Bounding an observable with 2-RDM conditions: 4 electrons in 6 orbitals of the molecule [BH2][Mg][Cl] with its B–Mg bond stretched to 4.40 Å

The molecule BClH₂Mg (SMILES [BH2][Mg][Cl]), with its B–Mg bond stretched from 2.09 to 4.40 Å. It lies in the yz plane. Bond lengths in Å: B–H4 1.17. We keep 4 electrons in 6 localized RHF/def2-SVP orbitals, and freeze the other 32. Filled in the mean field: 1 = σ(B–H4), 2 = σ(B–Mg). Empty: 3 = py(Mg), 4 = px(B), 5 = σ*(B–Mg), 6 = σ*(B–H4).

H = Σ h_pq E_pq + ½ Σ (pq|rs)(E_pq E_rs − δ_qr E_ps), where E_pq = a_p†a_q + b_p†b_q, and a and b annihilate up and down electrons. Our bounds are for this finite model, defined by these rounded integrals, with h_pq = h_qp, (pq|rs) = (qp|rs) = (rs|pq) and all others zero. Repulsion integrals under 2 were replaced by their mean field. All energies are in millihartree.
h11 = −1716, h22 = −1004, h33 = −480, h44 = −1212, h55 = −965, h66 = −902, h12 = −43, h13 = −4, h15 = 5, h16 = −18, h23 = 6, h25 = −262, h26 = −55, h35 = −5, h36 = 7, h56 = −52
(11|11) = 641, (11|22) = 242, (11|33) = 105, (11|44) = 411, (11|55) = 263, (11|66) = 585, (22|22) = 284, (22|33) = 181, (22|44) = 276, (22|55) = 285, (22|66) = 251, (33|33) = 254, (33|44) = 113, (33|55) = 190, (33|66) = 107, (44|44) = 481, (44|55) = 296, (44|66) = 416, (55|55) = 303, (55|66) = 273, (66|66) = 581
(12|12) = 11, (14|14) = 36, (15|15) = 16, (16|16) = 132, (23|23) = 19, (24|24) = 21, (25|25) = 108, (26|26) = 14, (35|35) = 23, (45|45) = 19, (46|46) = 29, (56|56) = 16
(11|12) = −7, (11|13) = 4, (11|15) = −23, (11|16) = −46, (11|23) = −3, (11|25) = 115, (11|26) = 37, (11|35) = 2, (11|56) = 11, (22|12) = 14, (22|15) = 15, (22|16) = 35, (22|25) = 45, (33|15) = 7, (33|16) = 6, (33|25) = −56, (33|26) = −4, (33|56) = 3, (44|12) = 14, (44|13) = 2, (44|16) = 72, (44|25) = 133, (44|26) = 7, (44|56) = −11, (55|12) = 13, (55|15) = 13, (55|16) = 43, (55|25) = 50, (55|56) = −3, (66|12) = −6, (66|13) = 4, (66|15) = −20, (66|16) = −49, (66|23) = −2, (66|25) = 121, (66|26) = 29, (66|56) = 4
(12|15) = 12, (12|16) = 18, (12|25) = 11, (12|26) = 5, (12|56) = 7, (14|24) = 15, (14|45) = 10, (14|46) = 29, (15|16) = 13, (15|25) = 3, (15|26) = 5, (15|56) = 10, (16|25) = 27, (16|26) = −11, (16|56) = −11, (23|26) = −2, (23|35) = −21, (24|45) = 19, (24|46) = 12, (25|26) = 4, (25|56) = −5, (26|56) = 14, (45|46) = 8

We want two-sided bounds on A = m1n6, a charge correlation of σ(B–H4) and σ*(B–H4), in the lowest singlet. Which conditions matter for it? The variational 2-RDM (two-electron reduced density matrix) lower bound, or bootstrap, is a semidefinite program. Its unknowns are the one- and two-body moments (expectation values), and it minimizes ⟨H⟩ under conditions that the true state meets. The moments that it finds, the minimizer, need not be those of any state. They can be taken real, and averaged over spin rotations and the changes of orbitals' signs that leave H unchanged. We start with the sum rules ⟨N⟩ = 4, ⟨E_pq N⟩ = 4⟨E_pq⟩ and ⟨S²⟩ = 0, and with ⟨O†O⟩ ≥ 0 for every O that removes two electrons (the P condition), adds two (Q) or moves one (G). To bound A, we minimize ⟨A⟩ or ⟨−A⟩ instead, with the ceiling ⟨H⟩ ≤ −3637.57, which is just above the energy of the trial state. At each step we try further conditions, going on to larger ones, up to a limit, if none gains much. We shortlist them by their results, and from that list keep the cheapest that narrows the range at least half as much as the best. Tables also give the gain in the energy bound.

For orbital 1, say, α1 = a1†a1, β1 = b1†b1, α1′ = 1 − α1, n1 = E11, m1 = 2 − n1, S1 is its spin, and s1 and d1 project on single and double occupation. A configuration lists the number of electrons in each orbital. We compare with a trial state, here the lowest singlet eigenvector, at −3637.578. Its main configurations, with their weights rounded down, are 220000 79.4%, 200020 19.1%, 020002 0.53%, 200011 0.16%, 110200 0.14%, 000022 0.12%. Numbers are computed in floating point unless they are called proved. Proved bounds are rounded outwards. Unproved energies and gains can be off by 1 in their last digit, as we round them so that they add up. Working uses the printed numbers, an expectation value given without working uses the unrounded moments, and a 0 may be a small number rounded.

The trial state has ⟨A⟩ = 0.0284. Adding λA to H, made Hermitian, would change its energy by λ⟨A⟩ − ½χλ² to second order, with χ = 0.138 per hartree. So actual states with a small extra energy g can shift ⟨A⟩ by about √(2χg). P, Q and G bound the energy by −3639.497, which is g = 1.927 below the ceiling, and that suggests a range of ±0.0231. Diagonalizing H + λA for all λ shows that actual singlet states within that g shift it by −0.0184 and +0.0277 at most.

Step 1. The range is 0.0132 to 0.0623, a width of 0.0491. We always look at the end that is further from the trial state's value. Here that is the upper end, the minimizer of ⟨−A⟩. We show a few of the moments, rounded, in units of 10⁻⁵. We mostly pick ones that differ a lot from the trial state's, or that A or a test below depends on.
moment | meaning | trial state | minimizer
d4 | px(B) doubly occupied | 336 | 720
m1 | holes in σ(B–H4) | 1977 | 3671
n6 | electrons in σ*(B–H4) | 1639 | 3265
m1n6 | holes in σ(B–H4) times electrons in σ*(B–H4) | 2842 | 6227
S2·S4 | spin correlation of σ(B–Mg) and px(B) | 0 | −205
E61² | a pair from σ(B–H4) to σ*(B–H4) | −16186 | −23139
E51E62 | electrons from σ(B–H4) to σ*(B–Mg) and from σ(B–Mg) to σ*(B–H4) | −547 | −4458
Against the trial state, the minimizer changes the terms of H that move no electrons by +14.31. Among the others, it saves most on moving a pair from σ(B–H4) to σ*(B–H4) (−9.18).

To find the numbered tests, we scan thousands of simple inequalities at the minimizer, and pick a few that it breaks, favouring short ones with a large estimated gain.

(1) The spin of σ(B–Mg) can couple to px(B) only while that holds one electron, and S2·S4 is −¾ in a singlet and ¼ in a triplet. So S2·S4 ≥ −¾ s4.
⟨¾ s4 + S2·S4⟩ = ¾(158) + (−205) = −86.5, which is impossible. The trial state gives 0.

(2) W = S2·S4 − 2 S4·S6 vanishes unless px(B) has an unpaired electron. If only orbital 2 has one too, W ≥ −¾, and if only 6 has, W ≥ −½. If both have, W is −¼ in the quartet and ¼ ± ½√7 in the doublets. So, rounding down, W ≥ −(9/8) s4.
⟨(9/8) s4 + S2·S4 − 2 S4·S6⟩ = (9/8)(158) + (−205) − 2(73) ≈ −173, which is impossible. The trial state gives 0.

(3) The spin of px(B) can't pair fully with σ(B–Mg) and σ*(B–Mg) at once. They have spin j ≤ 1, and its product with a spin ½ is at least −(j + 1)/2. So S4·(S2 + S5) ≥ −s4.
⟨s4 + S2·S4 + S4·S5⟩ = 158 + (−205) + (−35) = −82, which is impossible. The trial state gives 0.

Erdahl's T1 condition is ⟨O†O + OO†⟩ ≥ 0 for any sum O of products of three annihilators. The three-body terms cancel. T2 is like T1, but for products of a creator followed by two annihilators. Braces limit O to some orbitals. Three sets in braces give the orbitals for each of O's three factors. We can ask that a few orbitals have a positive reduced density matrix, with only the electron numbers and spins that the other orbitals can complete. Its higher moments are new unknowns, shared with any other condition on those orbitals. The Brillouin conditions are ⟨[H, E_pq]⟩ = 0, which holds in any eigenstate.
A condition's cost is its number of Lagrange multipliers: one for an equation or inequality, and r(r + 1)/2 for each spin block with r rows, which makes 2034 for P, Q and G.
To search for good orbitals for a type of condition, we estimate the gains of many choices for the end that we look at, solve with up to three of the most promising, and list the best for that end. Other candidates may just take the orbitals of a numbered test. In all we solve with 14 conditions, and list 9.
condition | cost | energy gain | least ⟨A⟩ | greatest ⟨A⟩ | width
(3) alone | 1 | 0.054 | 0.0133 | 0.0617 | 0.0484
T1 on {1,2} | 3 | 0.000 | 0.0132 | 0.0623 | 0.0491
Brillouin conditions | 15 | 0.000 | 0.0132 | 0.0623 | 0.0491
density matrix of {2,4} | 15 | 0.042 | 0.0132 | 0.0619 | 0.0487
density matrix of {1,2,6} | 91 | 0.657 | 0.0149 | 0.0543 | 0.0394
density matrix of {2,4,6} | 91 | 0.130 | 0.0135 | 0.0611 | 0.0476
density matrix of {2,4,5} | 91 | 0.138 | 0.0136 | 0.0610 | 0.0474
T2 on {1,2,6}†{1}{5,6} | 99 | 0.170 | 0.0134 | 0.0601 | 0.0467
(2) for every choice of orbitals | 120 | 0.067 | 0.0133 | 0.0616 | 0.0483
The Brillouin conditions close 0% of the energy gap, and 0% of the range. We keep the density matrix of {1,2,6}.

Step 2. We look at the upper end, the minimizer of ⟨−A⟩. The unit is now 10⁻⁴.
moment | meaning | trial state | minimizer
d4 | px(B) doubly occupied | 34 | 56
m1 | holes in σ(B–H4) | 198 | 332
n6 | electrons in σ*(B–H4) | 164 | 290
m1n6 | holes in σ(B–H4) times electrons in σ*(B–H4) | 284 | 543
E61² | a pair from σ(B–H4) to σ*(B–H4) | −1619 | −2185

(4) The spin of σ*(B–H4) can couple to px(B) only while that holds one electron. So S4·S6 ≤ ¼ s4.
⟨¼ s4 − S4·S6⟩ = ¼(4) − 3 = −2, which is impossible. The trial state gives 0.

(5) W = S2·S4 − S4·S6 vanishes unless px(B) has an unpaired electron. If only orbital 2 has one too, W ≥ −¾, and if only 6 has, W ≥ −¼. If both have, W is 0 in the quartet and ±½√3 in the doublets. So, rounding down, W ≥ −⅞ s4.
⟨⅞ s4 + S2·S4 − S4·S6⟩ = ⅞(4) + (−8) − 3 = −7.5, which is impossible. The trial state gives 0.

Doublet or quartet limits O to that spin.
We solve with 28 conditions, and list 10. From a long list like this one we also drop some at random, but never the best of all for that end.
condition | cost | energy gain | least ⟨A⟩ | greatest ⟨A⟩ | width
Brillouin conditions | 15 | 0.008 | 0.0149 | 0.0541 | 0.0392
density matrix of {4,6} | 15 | 0.008 | 0.0149 | 0.0542 | 0.0393
(4) for every choice of orbitals | 30 | 0.016 | 0.0150 | 0.0542 | 0.0392
density matrix of {2,4,6} | 91 | 0.036 | 0.0151 | 0.0540 | 0.0389
(5) for every choice of orbitals | 120 | 0.035 | 0.0151 | 0.0540 | 0.0389
T1 on {1,4,5,6} | 220 | 0.191 | 0.0155 | 0.0513 | 0.0358
density matrices of {1,2,5}, {1,5,6}, {2,4,5} and {4,5,6} | 364 | 0.434 | 0.0174 | 0.0491 | 0.0317
T2 on {1,2,6}†{1,2}{5,6} | 378 | 0.176 | 0.0154 | 0.0516 | 0.0362
quartet T2 on {1,2,3,6}†{1,2,6}{2,3,5,6} | 666 | 0.629 | 0.0183 | 0.0460 | 0.0277
T1 on {1,2,4,5,6} | 875 | 0.625 | 0.0176 | 0.0446 | 0.0270
We keep the density matrices of {1,2,5}, {1,5,6}, {2,4,5} and {4,5,6}.

Step 3. We look at the upper end, the minimizer of ⟨−A⟩.
moment | meaning | trial state | minimizer
m1 | holes in σ(B–H4) | 198 | 303
n6 | electrons in σ*(B–H4) | 164 | 264
m1n6 | holes in σ(B–H4) times electrons in σ*(B–H4) | 284 | 491
E61² | a pair from σ(B–H4) to σ*(B–H4) | −1619 | −2079
E61E52 | electrons from σ(B–H4) to σ*(B–H4) and from σ(B–Mg) to σ*(B–Mg) | −315 | −558

T2′ extends T2 by letting each of its two squares add its own single annihilators, on any of the same orbitals, to O.
We solve with 20 conditions, and list 9.
condition | cost | energy gain | least ⟨A⟩ | greatest ⟨A⟩ | width
Brillouin conditions | 15 | 0.010 | 0.0174 | 0.0490 | 0.0316
T1 on {1,4,6} | 37 | 0.000 | 0.0174 | 0.0491 | 0.0317
density matrix of {1,4,6} | 91 | 0.083 | 0.0176 | 0.0475 | 0.0299
T1 on {1,4,5,6} | 220 | 0.102 | 0.0177 | 0.0473 | 0.0296
T1 on {1,2,5,6} | 220 | 0.075 | 0.0177 | 0.0479 | 0.0302
doublet T1 on {1,6}{4,6}{1,2,4,5} | 253 | 0.045 | 0.0175 | 0.0474 | 0.0299
T2′ on {1,2,6}†{2,5}{2,5,6} | 573 | 0.133 | 0.0180 | 0.0469 | 0.0289
doublet T1 on {1,2,4}{2,4,6}{1,4,5,6} | 595 | 0.241 | 0.0184 | 0.0446 | 0.0262
T1 on {1,4,6}{4,5,6}{1,2,5,6} | 650 | 0.255 | 0.0183 | 0.0441 | 0.0258
We keep doublet T1 on {1,2,4}{2,4,6}{1,4,5,6}.

Step 4. We look at the upper end, the minimizer of ⟨−A⟩. The unit is now 10⁻⁵.
moment | meaning | trial state | minimizer
d6 | σ*(B–H4) doubly occupied | 689 | 1059
m1 | holes in σ(B–H4) | 1977 | 2829
n6 | electrons in σ*(B–H4) | 1639 | 2447
m1n6 | holes in σ(B–H4) times electrons in σ*(B–H4) | 2842 | 4458
E61² | a pair from σ(B–H4) to σ*(B–H4) | −16186 | −19975

(6) This tests the amplitude for moving two electrons from σ*(B–Mg) to py(Mg) and σ*(B–H4) with the T2 operators u = b6†a5a6, v = b3†a3a5 and w = b5†a3a6, writing (u,v) for ⟨u†v + vu†⟩.
(u,u) = ⟨α5α6β6′ + α5′α6′β6⟩ = ⟨½ n6 − d6 + ⅔ S5·S6⟩ = ½(2447) − 1059 + ⅔(−205) ≈ 27.8
(v,v) = ⟨α3β3′α5 + α3′β3α5′⟩ = ⟨½ n3 − d3 + ⅔ S3·S5⟩ = ½(166) − 35 + ⅔(−13) ≈ 39
(w,w) = ⟨α3β5′α6 + α3′β5α6′⟩ = ⟨½ n5 − ¼ n3n5 + ¼ n3n6 − ¼ n5n6 + ⅓ S3·S5 + ⅓ S3·S6 + ⅓ S5·S6⟩ = ½(38740) − ¼(20) + ¼(216) − ¼(1158) + ⅓(−13) + ⅓(−9) + ⅓(−205) ≈ 19054
(u,v) = ⟨a3†b6†b3a6⟩ = ⟨−⅔ S3·S6⟩ = −⅔(−9) = 6
(u,w) = ⟨−a3†b6†b5a5⟩ = ⟨−½ E35E65⟩ = −½(−1406) = 703
(v,w) = ⟨−a6†b3†b5a5⟩ = ⟨−½ E35E65⟩ = −½(−1406) = 703
For O = 16u + 12v − w, (O,O) = 256(27.8) + 144(39) + 19054 + 384(6) − 32(703) − 24(703) ≈ −5277, which is impossible. The trial state gives 17806.

We solve with 9 conditions, and list 5.
condition | cost | energy gain | least ⟨A⟩ | greatest ⟨A⟩ | width
(6) with any coefficients | 6 | 0.001 | 0.0184 | 0.0445 | 0.0261
Brillouin conditions | 15 | 0.008 | 0.0184 | 0.0444 | 0.0260
quartet T2 on {3,5,6} | 45 | 0.001 | 0.0184 | 0.0445 | 0.0261
density matrix of {2,5,6} | 91 | 0.033 | 0.0187 | 0.0441 | 0.0254
quartet T2 on {1,2,5,6} | 300 | 0.267 | 0.0206 | 0.0400 | 0.0194
We keep quartet T2 on {1,2,5,6}.

Step 5. We look at the upper end, the minimizer of ⟨−A⟩. The unit is now 10⁻⁴.
moment | meaning | trial state | minimizer
m1 | holes in σ(B–H4) | 198 | 258
n6 | electrons in σ*(B–H4) | 164 | 221
m1n6 | holes in σ(B–H4) times electrons in σ*(B–H4) | 284 | 400
E61² | a pair from σ(B–H4) to σ*(B–H4) | −1619 | −1897
E51E62 | electrons from σ(B–H4) to σ*(B–Mg) and from σ(B–Mg) to σ*(B–H4) | −55 | −130

The stability condition is ⟨[O†, [H, O]]⟩ ≥ 0 for every combination O of the E_pq, which keeps N and S and so can't lower the energy.
We solve with 7 conditions, and list 4.
condition | cost | energy gain | least ⟨A⟩ | greatest ⟨A⟩ | width
Brillouin conditions | 15 | 0.003 | 0.0206 | 0.0399 | 0.0193
quartet T2 on {1,3,5,6} | 300 | 0.041 | 0.0210 | 0.0392 | 0.0182
density matrix of {1,2,5,6} | 507 | 0.205 | 0.0232 | 0.0349 | 0.0117
stability condition | 666 | 0.000 | 0.0206 | 0.0400 | 0.0194
We keep the density matrix of {1,2,5,6}.

For comparison, we add whole conditions to P, Q and G in place of ours.
condition | cost | energy gap | width | width with the Brillouin conditions too
all of T1 | 2695 | 0.640 | 0.0272 | 0.0272
all of T2′ | 30201 | 0.017 | 0.0053 | 0.0052

For the conditions that we kept, the Lagrange multipliers write A and −A as constants plus terms with nonnegative expectation values (sum-of-squares certificates, too long to print). Rounding them and the trial state, checking in exact arithmetic and rounding the result outwards proves 0.0232 ≤ ⟨A⟩ ≤ 0.0350.